Blume–Capel model on the square-octagon lattice, with J₁, J₂, J₃, h and D

The infinite square-octagon lattice consists of the integer points (x, y) with exactly one coordinate divisible by 3, with metric R² = x² + y². Each site has a spin S = 0 or ±1, and H = Σ J SᵢSⱼ + Σ D Sᵢ² − Σ h Sᵢ, counting each pair once, with couplings labelled by symmetry class.

class | R² | example | pairs per site
1 | 1 | (1,0) to (2,0) | 1/2
2 | 2 | (1,0) to (0,1) | 1
3 | 4 | (−1,0) to (1,0) | 1/2

Bound the ground-state energy per site, E₀, for (J₁, J₂, J₃, h, D) = (12, −2, 3, 9, 4), (4, 2, 1, 9, 1), (−3, 1, 1, 2, 1) and (3, 2, −1, 3, 2).

With spatial averages M = ⟨S⟩, Q = ⟨S²⟩ and C = ⟨SᵢSⱼ⟩, the energy per site is E = (1/2)J₁C₁ + J₂C₂ + (1/2)J₃C₃ − hM + DQ. An inequality that holds in every state of a small cluster can be averaged over all the cluster's symmetry images. That makes it a linear constraint on these moments in any configuration, periodic or not. Below, a, b, c, … are the values on a cluster's sites, in order, and brackets give the classes of their pairs. Each step adds a constraint that the last optimum violates, and minimizes E again. The steps were picked from a wider search, with the final certificate known.

For (12, −2, 3, 9, 4), E = −9M + 4Q + 6C₁ − 2C₂ + (3/2)C₃. Term by term, E ≥ −37/2 at the moments (M, Q, C₁, C₂, C₃) = (1, 0, −1, 1, −1).
On the site a (1,0), the integer N = a has ⟨N⟩ = M and ⟨N²⟩ = Q, so N(N−1) ≥ 0 gives L₁ = −M + Q ≥ 0. It was −1 at the last optimum; now linear programming gives E ≥ −29/2 at (1, 1, −1, 1, −1).
On (1,0), (2,0) [in class 1], (a+b)(a+b−1) ≥ 0 gives L₂ = −M + Q + C₁ ≥ 0. It was −1; now E ≥ −17/2 at (1, 1, 0, 1, −1).
On (−1,0), (1,0) [in class 3], (a+b−1)(a+b−2) ≥ 0 gives L₃ = 1 − 3M + Q + C₃ ≥ 0. It was −2; now E ≥ −13/2 at (1/3, 1, −2/3, 1, −1).
On the sites of L₃, (a+b)(a+b−1) ≥ 0 gives L₄ = −M + Q + C₃ ≥ 0. It was −1/3; now E ≥ −25/4 at (1/2, 1, −1/2, 1, −1/2).
On the sites of L₂, −a − b + ab ≥ −1 in all 3² states, so L₅ = 1 − 2M + C₁ ≥ 0. It was −1/2; now E ≥ −11/2 at (0, 1, −1, 1, −1).
On the right triangle a (−1,0), b (1,0), c (0,1) [ac, bc in class 2; ab in 3], (a+b−c)(a+b−c−1) ≥ 0 gives L₆ = −M + 3Q − 4C₂ + 2C₃ ≥ 0. It was −3; now E ≥ −4 at (0, 1, −1, 1/4, −1).
On the sites of L₆, (2a+2b−c)(2a+2b−c−1) ≥ 0 gives L₇ = −3M + 9Q − 8C₂ + 8C₃ ≥ 0. It was −1; now E ≥ −31/8 at (0, 1, −1, 3/8, −3/4).
On the sites of L₆, ab − ac − bc ≥ −1 in all 3³ states, so L₈ = 1 − 2C₂ + C₃ ≥ 0. It was −1/2; now E ≥ −7/2 at (1/4, 3/4, −1/2, 1/4, −1/2).
The certificate is E + 7/2 = (7/2)L₂ + (1/2)L₄ + (5/2)L₅ + L₈, in which no term is negative. From above, a search of periodic cells suggests S = −1 where x − y ≡ 1 mod 3; otherwise S = +1 (4-site cell). Per cell SᵢSⱼ sums to −2 over 2, 0 over 4 and −2 over 2 pairs, and the moments are (0, 1, −1, 0, −1), so E₀ = −7/2.
Relative to the ordering energy (a uniformly random configuration’s energy minus this one’s), 8/3 + 7/2 = 37/6, the gap went 243%, 178%, 81%, 49%, 45%, 32%, 8.1%, 6.1%, 0, and dropping one constraint reopens it to 41% (L₂), 1.4% (L₄), 32% (L₅) or 6.1% (L₈).

For (4, 2, 1, 9, 1), E = −9M + Q + 2C₁ + 2C₂ + (1/2)C₃. With L₁ to L₈, E ≥ −15/2 at (1, 1, 1, −1, 1).
On (1,0), (0,1) [in class 2], (a+b−1)(a+b−2) ≥ 0 gives L₉ = 1 − 3M + Q + C₂ ≥ 0. It was −2; now E ≥ −5 at (1/3, 1, −1/3, −1, −2/3).
On the sites of L₉, −a − b + ab ≥ −1 in all 3² states, so L₁₀ = 1 − 2M + C₂ ≥ 0. It was −2/3; now E ≥ −4 at (1/2, 1/2, 0, 0, 0).
On the square a (0,−1), b (−1,0), c (1,0), d (0,1) [ab, ac, bd, cd in 2; ad, bc in 3], N = a+b+c+d has ⟨N⟩ = 4M and ⟨N²⟩ = 4Q + 8C₂ + 4C₃, so (N−2)(N−3) ≥ 0 gives L₁₁ = 3 − 10M + 2Q + 4C₂ + 2C₃ ≥ 0. It was −1; now E ≥ −15/4 at (3/4, 3/4, 1/2, 1/2, 1/2).
The certificate is E + 15/4 = (1/2)L₁ + 2L₅ + L₁₀ + (1/4)L₁₁. Take S = +1 where 3x + y ≡ 0, 1, 5 mod 6; otherwise S = 0 (8-site cell). Per cell SᵢSⱼ sums to 0 over 4, 0 over 8 and 2 over 4 pairs, and the moments are (1/2, 1/2, 0, 0, 1/2), so E₀ = −15/4.
Relative to the ordering energy, 2/3 + 15/4 = 53/12, the gap went 85%, 28%, 5.7%, 0, and dropping one constraint reopens it to 40% (L₅), 5.7% (L₁₀) or 5.7% (L₁₁). Dropping just L₁ costs nothing. The simpler choice of S = +1 where x − y ≡ 2 mod 3; otherwise S = 0 (4-site cell) has moments (1/2, 1/2, 0, 1/4, 0), so the certificate's nonzero term is L₁₀ = 1/4, and it lies 1/4 above the lower bound.

For (−3, 1, 1, 2, 1), E = −2M + Q − (3/2)C₁ + C₂ + (1/2)C₃. With L₁ to L₁₁, E ≥ −37/16 at (−1/8, 0, 1, −1, −1/8).
On the sites of L₉, (a+b)(a+b−1) ≥ 0 gives L₁₂ = −M + Q + C₂ ≥ 0. It was −7/8; now E ≥ −15/8 at (3/8, 3/8, 1, 0, 0).
On the sites of L₂, (a−b)(a−b−1) ≥ 0 gives L₁₃ = Q − C₁ ≥ 0. It was −5/8; now E ≥ −9/5 at (−1/10, 1, 1, −1, −1).
On the sites of L₁₁, N = a+b+c+d has ⟨N⟩ = 4M and ⟨N²⟩ = 4Q + 8C₂ + 4C₃, so (N−1)(N−2) ≥ 0 gives L₁₄ = 1 − 6M + 2Q + 4C₂ + 2C₃ ≥ 0. It was −12/5; now E ≥ −3/2 at (1/2, 1, 1, 0, 0).
The certificate is E + 3/2 = (1/8)L₁₁ + (1/2)L₁₃ + (1/8)L₁₄ + (1 − C₁). Take S = −1 where x + 3y ≡ 1, 2 mod 6; otherwise S = +1 (8-site cell). Per cell SᵢSⱼ sums to 4 over 4, 0 over 8 and 0 over 4 pairs, which matches the optimum, so E₀ = −3/2.
Relative to the ordering energy, 2/3 + 3/2 = 13/6, the gap went 38%, 17%, 14%, 0, and dropping one constraint reopens it to 2.9% (L₁₁), 12% (L₁₃) or 14% (L₁₄). For general couplings the multipliers are J₂ − J₃ on L₁₀, (J₃ + 2h − 4J₂)/8 on L₁₁, (2D − J₃)/2 on L₁₃, (4J₂ + J₃ − 2h)/8 on L₁₄ and (J₃ − J₁ − 2D)/2 on (1 − C₁). Varying h alone, the proof holds for 3/2 ≤ h ≤ 5/2.

For (3, 2, −1, 3, 2), E = −3M + 2Q + (3/2)C₁ + 2C₂ − (1/2)C₃. With L₁ to L₁₄, E ≥ −2 at (0, 1, −1, −1, 1).
The certificate is E + 2 = (3/2)L₂ + (1/2)L₁₀ + (1/2)L₁₂ + (1 + C₂) + (1/2)(1 − C₃). Take S = −1 where 3x + y ≡ 0, 1, 5 mod 6; otherwise S = +1 (8-site cell). Per cell SᵢSⱼ sums to −4 over 4, −8 over 8 and 4 over 4 pairs, which matches the optimum, so E₀ = −2.
Relative to the ordering energy, 4/3 + 2 = 10/3, dropping one constraint reopens the gap to 7.5% (L₁₂). Dropping just L₂ or L₁₀ costs nothing. As Q = 1 − (1/2)L₁₀ + L₁₂ − (1/2)(1 + C₂), and Q ≤ 1 always, any configuration within ε of E₀ has 1 − ε ≤ Q ≤ 1.

The searches whose results were kept took 0.2 s.